N-representability conditions beyond T1 and T2: 5 electrons in 6 orbitals of BeO⁺ at 2.30 Å

BeO⁺, with its nuclei 2.30 Å apart along z. We keep 5 electrons in 6 localized ROHF/cc-pVDZ orbitals of the doublet, and freeze the other 6. Filled in the mean field: 1 = px(O), 2 = σ(Be–O). Half filled: 3 = py(O). Empty: 4 = sp(Be), 5 = py(Be), 6 = σ*(Be–O).

H = Σ h_pq E_pq + ½ Σ (pq|rs)(E_pq E_rs − δ_qr E_ps), where E_pq = a_p†a_q + b_p†b_q, and a and b annihilate up and down electrons. Our bounds are for this finite model, defined by these rounded integrals, with h_pq = h_qp, (pq|rs) = (qp|rs) = (rs|pq) and all others zero. All energies are in millihartree.
h11 = −3215, h22 = −2692, h33 = −3258, h44 = −1311, h55 = −1366, h66 = −2357, h24 = 139, h26 = 766, h35 = 117, h46 = 56
(11|11) = 787, (11|22) = 511, (11|33) = 723, (11|44) = 193, (11|55) = 209, (11|66) = 483, (22|22) = 493, (22|33) = 518, (22|44) = 264, (22|55) = 285, (22|66) = 455, (33|33) = 820, (33|44) = 193, (33|55) = 212, (33|66) = 490, (44|44) = 407, (44|55) = 333, (44|66) = 265, (55|55) = 366, (55|66) = 291, (66|66) = 438
(12|12) = 27, (13|13) = 40, (14|14) = 2, (15|15) = 1, (16|16) = 21, (23|23) = 26, (24|24) = 25, (25|25) = 27, (26|26) = 166, (34|34) = 2, (35|35) = 5, (36|36) = 21, (45|45) = 27, (46|46) = 17, (56|56) = 40
(11|24) = −32, (11|26) = −226, (11|35) = −41, (11|46) = −35, (22|24) = −41, (22|26) = −110, (22|35) = −17, (22|46) = −38, (33|24) = −32, (33|26) = −234, (33|35) = −49, (33|46) = −36, (44|24) = 25, (44|26) = 58, (44|35) = 6, (44|46) = 19, (55|24) = 2, (55|26) = 66, (55|35) = 9, (55|46) = 3, (66|24) = −29, (66|26) = −96, (66|35) = −16, (66|46) = −30
(12|16) = −20, (13|15) = −3, (14|16) = −2, (23|25) = 4, (23|36) = −21, (23|45) = −1, (23|56) = 8, (24|26) = 1, (24|46) = 19, (25|34) = −2, (25|36) = 3, (25|45) = 12, (25|56) = 33, (26|35) = 24, (26|46) = 8, (34|36) = −2, (34|45) = 1, (34|56) = −1, (35|46) = 1, (36|45) = 1, (45|56) = 14

We want a narrow window on the energy E of the lowest doublet. What should we reach for if even the three-index conditions T1 and T2 aren't enough? The variational 2-RDM (two-electron reduced density matrix) lower bound, or bootstrap, is a semidefinite program. Its unknowns are the one- and two-body moments (expectation values), and it minimizes ⟨H⟩ under conditions that the true state meets. The moments that it finds, the minimizer, need not be those of any state. They can be taken real, and averaged over spin rotations and the changes of orbitals' signs that leave H unchanged. For an open shell, averaging over rotations makes the program smaller but the bound weaker. We start with the sum rules ⟨N⟩ = 5, ⟨E_pq N⟩ = 5⟨E_pq⟩ and ⟨S²⟩ = ¾, and with ⟨O†O⟩ ≥ 0 for every O that removes two electrons (the P condition), adds two (Q) or moves one (G). Once we have added the three-index conditions, we set a target for the gap. At each step we try several further conditions, and keep the cheapest that meets the target, or else the cheapest that gains at least half as much as the best.

For orbital 1, say, n1 = E11, m1 = 2 − n1, q1 = n1 − 1, S1 is its spin, and z1, s1 and d1 project on zero, single and double occupation. A configuration lists the number of electrons in each orbital. The upper bound comes from a trial state, here the lowest doublet eigenvector, at −9457.807. Its main configurations, with their weights rounded down, are 121001 48.3%, 121100 27.3%, 111002 12.9%, 111101 10.8%, 111200 0.30%, 101201 0.07%. Numbers are computed in floating point unless they are called proved. Proved bounds are rounded outwards. Unproved energies and gains can be off by 1 in their last digit, as we round them so that they add up. Working uses the printed numbers, an expectation value given without working uses the unrounded moments, and a 0 may be a small number rounded.

P, Q and G give −9468.389, which leaves a gap of 10.582. We show a few of the moments, rounded, in units of 10⁻⁴. We mostly pick ones that differ a lot from the trial state's, or that a test below depends on.
moment | meaning | trial state | minimizer
q1 | excess electrons in px(O) | 0 | 2277
q3 | excess electrons in py(O) | −3 | 2836
s3 | py(O) singly occupied | 9990 | 7134
z2 | σ(Be–O) empty | 16 | 759
S2·S4 | spin correlation of σ(Be–O) and sp(Be) | 252 | 102
E62² | a pair from σ(Be–O) to σ*(Be–O) | 270 | −3682
E62E53 | electrons from σ(Be–O) to σ*(Be–O) and from py(O) to py(Be) | 33 | −1091
Against the trial state, the minimizer changes the terms of H that move no electrons by −99.14. Among the others, it saves most on moving a pair from σ(Be–O) to σ*(Be–O) (−65.60).

Erdahl's T1 condition is ⟨O†O + OO†⟩ ≥ 0 for any sum O of products of three annihilators. The three-body terms cancel. T2 is like T1, but for products of a creator followed by two annihilators. The negative eigenvalues of the whole T1 matrix, over spin orbitals, add up to −2111 in those units, with most weight on products of the orbitals 246 (25%), 266 (20%), 234 (16%) and 235 (8%). Those of T2 add up to −4463, led by 2†26 (22%), 2†23 (13%), 2†12 (8%) and 2†24 (6%).

To find the numbered tests, we scan thousands of simple inequalities at the minimizer, and pick a few that it breaks, favouring short ones with a large estimated gain.

(1) An odd number of electrons in sp(Be) and py(Be) leaves a net spin. With Y = 2 q1 + 2 q3 + n4 + n5 − 1 and T = S4 − S5, Y + 2Tz is odd, so its square is at least 1, and averaging over rotations gives 3Y² + 4T² ≥ 3.
⟨Y²⟩ = ⟨9 − 4 q1 − 4 q3 − n4 − n5 − 4 s1 − 4 s3 + 2 d4 + 2 d5 + 8 q1q3 + 4 q1n4 + 4 q1n5 + 4 q3n4 + 4 q3n5 + 2 n4n5⟩ = 90000 − 4(2277) − 4(2836) − 2036 − 168 − 4(7685) − 4(7134) + 2(37) + 2(14) + 8(−541) + 4(54) + 4(35) + 4(218) + 4(−24) + 2(3) = 4980
⟨T²⟩ = ⟨¾ s4 + ¾ s5 − 2 S4·S5⟩ = ¾(1962) + ¾(139) − 2(−1) ≈ 1578
⟨3Y² + 4T² − 3⟩ = 3(4980) + 4(1578) − 30000 = −8748, which is impossible. The trial state gives 115.

(2) While σ(Be–O) holds one electron, the other orbitals have spin 0 or 1, to make ½ in all. Then S2·S = ½(S² + S2² − (S − S2)²) is ¾ or −¼. So S2·S ≥ −¼ s2.
⟨S2·S⟩ = ⟨¾ s2 + S1·S2 + S2·S3 + S2·S4 + S2·S5 + S2·S6⟩ = ¾(934) + (−403) + (−678) + 102 + 14 + (−304) = −568.5
⟨¼ s2 + S2·S⟩ = ¼(934) + (−568.5) = −335, which is impossible. The trial state gives 89.

T2′ extends T2 by letting each of its two squares add its own single annihilators, on any of the same orbitals, to O.
Adding all of T1, which costs 2695, leaves 7.251. Adding all of T2′ as well, which costs 30201, leaves 1.076.

Step 1. Together they give −9458.883, which leaves a gap of 1.076. We set a target of 0.04.
moment | meaning | trial state | minimizer
n4 | electrons in sp(Be) | 3906 | 3183
q1 | excess electrons in px(O) | 0 | 936
q3 | excess electrons in py(O) | −3 | 1096
s3 | py(O) singly occupied | 9990 | 8897
E62² | a pair from σ(Be–O) to σ*(Be–O) | 270 | −1073
Against the trial state, the minimizer changes the terms of H that move no electrons by −37.43. Among the others, it saves most on moving a pair from σ(Be–O) to σ*(Be–O) (−22.29).

(3) X = q1 + q3, the electrons in px(O) and py(O) less 2, takes integer values, so X² ≥ X.
⟨X⟩ = ⟨q1 + q3⟩ = 936 + 1096 = 2032
⟨X²⟩ = ⟨2 − s1 − s3 + 2 q1q3⟩ = 20000 − 9062 − 8897 + 2(−82) = 1877
⟨½X(X − 1)⟩ = ½(1877) − ½(2032) = −77.5, which is impossible. The trial state gives 6.5.

(4) While sp(Be) holds one electron, the other orbitals have spin 0 or 1, to make ½ in all. Then S4·S = ½(S² + S4² − (S − S4)²) is ¾ or −¼. So S4·S ≥ −¼ s4.
⟨S4·S⟩ = ⟨¾ s4 + S1·S4 + S2·S4 + S3·S4 + S4·S5 + S4·S6⟩ = ¾(3118) + (−1524) + 181 + (−1547) + (−1) + (−352) = −904.5
⟨¼ s4 + S4·S⟩ = ¼(3118) + (−904.5) = −125, which is impossible. The trial state gives 25.

We can ask that a few orbitals have a positive reduced density matrix, with only the electron numbers and spins that the other orbitals can complete. Its higher moments are new unknowns, shared with any other condition on those orbitals. Three-positivity is ⟨O†O⟩ ≥ 0 for every O with terms of degree one and three, with the three-body moments as new unknowns.
A condition's cost is its number of Lagrange multipliers: one for an equation or inequality, and r(r + 1)/2 for each spin block with r rows, which makes 2034 for P, Q and G. Its least eigenvalue is that of its matrix at the current minimizer, in the moments' units, with a row for each distinct product of operators. Its gain is the rise in the bound when we add it and solve again. A density matrix has a row for each allowed state. Higher moments are chosen to make the least eigenvalue as large as possible, even where kept conditions share them.
To search for good orbitals for a type and size of condition, we find its least eigenvalue on up to 20 sets, and try those where it is lowest. Other candidates may just take the orbitals of a numbered test.
condition | cost | least eigenvalue | gain
(4) for every choice of orbitals | 6 | – | 0.394
density matrix of {1,3} | 15 | −9.6 | 0.275
density matrix of {1,3,5} | 104 | −2.6 | 0.343
density matrix of {1,2,3,5} | 846 | −0.89 | 0.364
density matrix of {1,3,4,6} | 846 | −0.98 | 0.414
density matrix of {1,3,5,6} | 846 | −0.91 | 0.396
density matrices of all triples | 2080 | −2.6 | 0.431
three-positivity on {1,3,4,6} | 5732 | −23 | 0.242
three-positivity on {1,2,3,4,6} | 21330 | −33 | 0.749
three-positivity on {1,3,4,5,6} | 21330 | −23 | 0.335
We keep (4) for every choice of orbitals, and the gap falls to 0.682.

Step 2.
moment | meaning | trial state | minimizer
n4 | electrons in sp(Be) | 3906 | 3544
q1 | excess electrons in px(O) | 0 | 509
q6 | excess electrons in σ*(Be–O) | −1473 | −2128
s1 | px(O) singly occupied | 10000 | 9487
E62² | a pair from σ(Be–O) to σ*(Be–O) | 270 | −361

(5) X = m2 − n4 − q6, or 3 less the electrons in σ(Be–O), sp(Be) and σ*(Be–O), takes integer values, so X² ≥ X.
⟨X⟩ = ⟨m2 − n4 − q6⟩ = 2459 − 3544 − (−2128) = 1043
⟨X²⟩ = ⟨1 + m2 + n4 + 2 z2 + 2 d4 − s6 − 2 m2n4 − 2 m2q6 + 2 n4q6⟩ = 10000 + 2459 + 3544 + 2(117) + 2(33) − 5372 − 2(1092) − 2(1278) + 2(−2587) = 1017
⟨½X(X − 1)⟩ = ½(1017) − ½(1043) = −13, which is impossible. The trial state gives 5.7. Mixing in 13/18.7 ≈ 70% of the trial state would repair it, so alone it can close at most that much of the gap.

The Brillouin conditions are ⟨[H, E_pq]⟩ = 0, which holds in any eigenstate.
condition | cost | least eigenvalue | gain
(5) alone | 1 | – | 0.007
Brillouin conditions | 15 | – | 0.004
density matrix of {1,3,5} | 104 | −1.0 | 0.078
density matrix of {1,2,4,6} | 846 | −0.44 | 0.214
density matrix of {2,3,4,6} | 846 | −0.41 | 0.162
density matrix of {2,4,5,6} | 846 | −0.40 | 0.170
three-positivity on {1,2,4,6} | 5732 | −17 | 0.189
three-positivity on {1,2,3,4,6} | 21330 | −18 | 0.394
three-positivity on {1,2,4,5,6} | 21330 | −17 | 0.208
We keep the density matrix of {1,2,4,6}, and the gap falls to 0.468.

Step 3. The unit is now 10⁻⁵.
moment | meaning | trial state | minimizer
n4 | electrons in sp(Be) | 39057 | 36896
q1 | excess electrons in px(O) | 0 | 3292
s1 | px(O) singly occupied | 100000 | 96702
S2·S4 | spin correlation of σ(Be–O) and sp(Be) | 2521 | 2354
E62² | a pair from σ(Be–O) to σ*(Be–O) | 2698 | −1241

(6) Let T = S4 + S5, the spin of sp(Be) and py(Be), and R = S − T. They must couple to spin ½, so T·S = ½(S² + T² − R²) is 0 if T² = 0, and otherwise has these ranges: T² = ¾, −¼ to ¾; T² = 2, −½ to 1. So T² + 3 T·S ≥ 0.
⟨T²⟩ = ⟨¾ s4 + ¾ s5 + 2 S4·S5⟩ = ¾(36177) + ¾(302) + 2(−13) ≈ 27333
⟨T·R⟩ = ⟨S1·S4 + S2·S4 + S3·S4 + S4·S6 + S1·S5 + S2·S5 + S3·S5 + S5·S6⟩ = −16663 + 2354 + (−17893) + (−3962) + (−95) + (−14) + (−132) + (−47) = −36452
With T·S = T² + T·R, ⟨T² + 3 T·S⟩ = ⟨4 T² + 3 T·R⟩ = 4(27333) + 3(−36452) = −24, which is impossible. The trial state gives 846.

condition | cost | least eigenvalue | gain
(6) for every choice of orbitals | 15 | – | 0.003
density matrix of {1,3,5} | 104 | −4.1 | 0.037
density matrix of {1,2,3,5} | 846 | −1.1 | 0.044
density matrix of {1,3,4,6} | 846 | −1.8 | 0.154
density matrix of {1,3,5,6} | 846 | −1.2 | 0.057
three-positivity on {1,3,4,6} | 5732 | −30 | 0.041
three-positivity on {1,2,3,4,6} | 21330 | −49 | 0.187
three-positivity on {1,3,4,5,6} | 21330 | −32 | 0.066
We keep the density matrix of {1,3,4,6}, and the gap falls to 0.314.

Step 4. The unit is now 10⁻⁴.
moment | meaning | trial state | minimizer
q1 | excess electrons in px(O) | 0 | 305
q3 | excess electrons in py(O) | −3 | 234
s1 | px(O) singly occupied | 10000 | 9694
E62² | a pair from σ(Be–O) to σ*(Be–O) | 270 | −79
E62E53 | electrons from σ(Be–O) to σ*(Be–O) and from py(O) to py(Be) | 33 | −117
Against the trial state, the minimizer changes the terms of H that move no electrons by −9.28. Among the others, it saves most on moving a pair from σ(Be–O) to σ*(Be–O) (−5.79).

condition | cost | least eigenvalue | gain
density matrix of {1,3,5} | 104 | −0.14 | 0.016
density matrix of {1,2,3,5} | 846 | −0.04 | 0.018
density matrix of {1,3,5,6} | 846 | −0.05 | 0.027
density matrix of {2,3,4,6} | 846 | −0.04 | 0.026
three-positivity on {2,3,5,6} | 5732 | −0.33 | 0.006
three-positivity on {1,2,3,4,6} | 21330 | −1.2 | 0.039
three-positivity on {2,3,4,5,6} | 21330 | −2.6 | 0.257
We keep three-positivity on {2,3,4,5,6}, and the gap falls to 0.057.

We stop here, at our limit of four steps.

These four additions cost 23028, and fall short of the target. Leaving out each addition in turn would lose 0.000, 0.108, 0.108 and 0.257. With our additions but without T2′, the gap would be 0.402. For the member of the multiplet with Sz = S, which S₊ annihilates, instead of the average over rotations, P, Q, G, T1 and T2′ alone would leave 0.161.

For the conditions that we kept, the Lagrange multipliers write H as a constant plus terms with nonnegative expectation values (a sum-of-squares certificate, too long to print). Rounding them and the trial state, checking in exact arithmetic and rounding the result outwards proves −9457.865 ≤ E ≤ −9457.807.
Evaluating the certificate in the trial state shows where the remaining gap is, rounded so as to add up: 0.001 in Q, 0.002 in all of T1, 0.017 in all of T2′, 0.007 in the density matrix of {1,2,4,6}, 0.005 in the density matrix of {1,3,4,6} and 0.025 in three-positivity on {2,3,4,5,6}. The other conditions have under 0.001 each.